Three spinless fermions in a box, in one dimension

Three spinless fermions (ħ = m = 1) move in the continuum between hard walls at x = ±8. They have the Gaussian repulsion w(r) = 2 exp(−r²). E is the lowest level, and E′ the second level.

Bounds, including those on one-particle levels and Onsager's cost, are rounded outwards (lower ones down, upper ones up). Gaps come from the printed numbers.

The lowest one-particle levels are:
orbital | free wavenumber | energy | certified at least
1 | (1/16)π | 0.0193 | 0.0192
2 | (1/8)π | 0.0771 | 0.0771
3 | (3/16)π | 0.1735 | 0.1734
4 | (1/4)π | 0.3084 | 0.3084
5 | (5/16)π | 0.4819 | 0.4819
6 | (3/8)π | 0.6940 | 0.6939
Dropping w gives E ≥ 0.0192 + 0.0771 + 0.1734 = 0.2697.

Onsager: w is positive definite, so the three particles with countercharges 0.3, 0.3 and 0.3 at −4.75, 0 and 4.75 have energy ≥ 0, self-terms included. In place of their repulsion, v gains 0.3w(|x + 4.75|) + 0.3w(|x|) + 0.3w(|x − 4.75|), at a cost of ½(3 + 0.3² + 0.3² + 0.3²)w(0) + 0.18w(4.75) + 0.09w(9.5) ≤ 3.271. The new levels give E ≥ 0.197 + 0.246 + 0.431 − 3.271 = −2.397, worse than dropping w.

A preliminary trial state gives E ≤ 0.31. Bazley's inequality w ≥ P[P(w + c)⁻¹P]⁻¹P − c holds for any projection P and shift c > 0. If P keeps the orbital products with energy under the cutoff 0.31 + 3c, all others stay at or above 0.31, and a finite matrix gives the bound. Projected singly, the pairs in the orbitals (1,2,3), even or odd under exchange, would trade means for harmonic means:
pair | number | ⟨w⟩ | 1/⟨1/(w + 0.05)⟩ − 0.05
(1,2) odd | 1 | 0.2215 − 0.2113 ≈ 0.0102 | 0.0015
(1,3) odd | 1 | 0.222 − 0.202 ≈ 0.020 | 0.003
(2,3) odd | 1 | 0.221 − 0.197 ≈ 0.024 | 0.003
First order is about 0.2697 + 0.0102 + 0.020 + 0.024 ≈ 0.324. The cutoff 0.46 keeps two states and gives 0.277. The best trial state's main configurations in the first eight orbitals have these uncertified weights.
orbitals | energy | in that matrix's lowest state | in the best trial state
(1,2,3) | 0.0192 + 0.0771 + 0.1734 = 0.2697 | 1.0000 | 0.9794
(1,3,4) | 0.0192 + 0.1734 + 0.3084 = 0.5010 | left out | 0.0113
(1,4,5) | 0.0192 + 0.3084 + 0.4819 = 0.8095 | left out | 0.0018
(2,3,5) | 0.0771 + 0.1734 + 0.4819 = 0.7324 | left out | 0.0014
(2,4,6) | 0.0771 + 0.3084 + 0.6939 = 1.0794 | left out | 0.0009
(3,4,5) | 0.1734 + 0.3084 + 0.4819 = 0.9637 | left out | 0.0008
(1,5,6) | 0.0192 + 0.4819 + 0.6939 = 1.1950 | left out | 0.0007
all others | – | under 0.0005 | 0.0037

Rayleigh–Ritz gives upper bounds, and gaps are relative to w's effect, 0.0378.
c | cutoff | states | lower | upper | gap | time
0.05 | 0.46 | 2 | 0.277 | 0.325 | 127% | 40 ms
0.2 | 0.91 | 11 | 0.289 | 0.318 | 77% | 40 ms
0.5 | 1.81 | 42 | 0.298 | 0.312 | 37% | 50 ms
1 | 3.31 | 124 | 0.3047 | 0.3087 | 11% | 60 ms
2 | 6.31 | 375 | 0.30718 | 0.30763 | 1.2% | 0.15 s
5 | 15.31 | 1600 | 0.3074914 | 0.3074924 | 0.0026% | 4.3 s
At the fixed cutoff 6.31, c = 0.1 gives 0.30429, c = 1 gives 0.30684, c = 2 gives 0.30718 and c = 2.2 gives only the omitted states' 6.31 − 3 × 2.2 = −0.29. Altogether 0.3074914 ≤ E ≤ 0.3074924.

The same method encloses the other states.
state | bound without w | main orbitals and weight | lower | upper | minus E
second level | 0.4047 | (1,2,4), 97% | 0.460135 | 0.460226 | [0.1526426, 0.1527346]
third level | 0.5010 | (1,3,4), 95% | 0.56844 | 0.56855 | [0.2609476, 0.2610586]

Other repulsions give:
w | E | E′ − E
0.2 exp(−r²) | [0.27511, 0.27514] | [0.13729, 0.13736]
0.5 exp(−r²) | [0.28213, 0.28222] | [0.14045, 0.14068]
exp(−r²) | [0.29202, 0.29226] | [0.14495, 0.14557]
3 exp(−r²) | [0.31842, 0.31896] | [0.15753, 0.15894]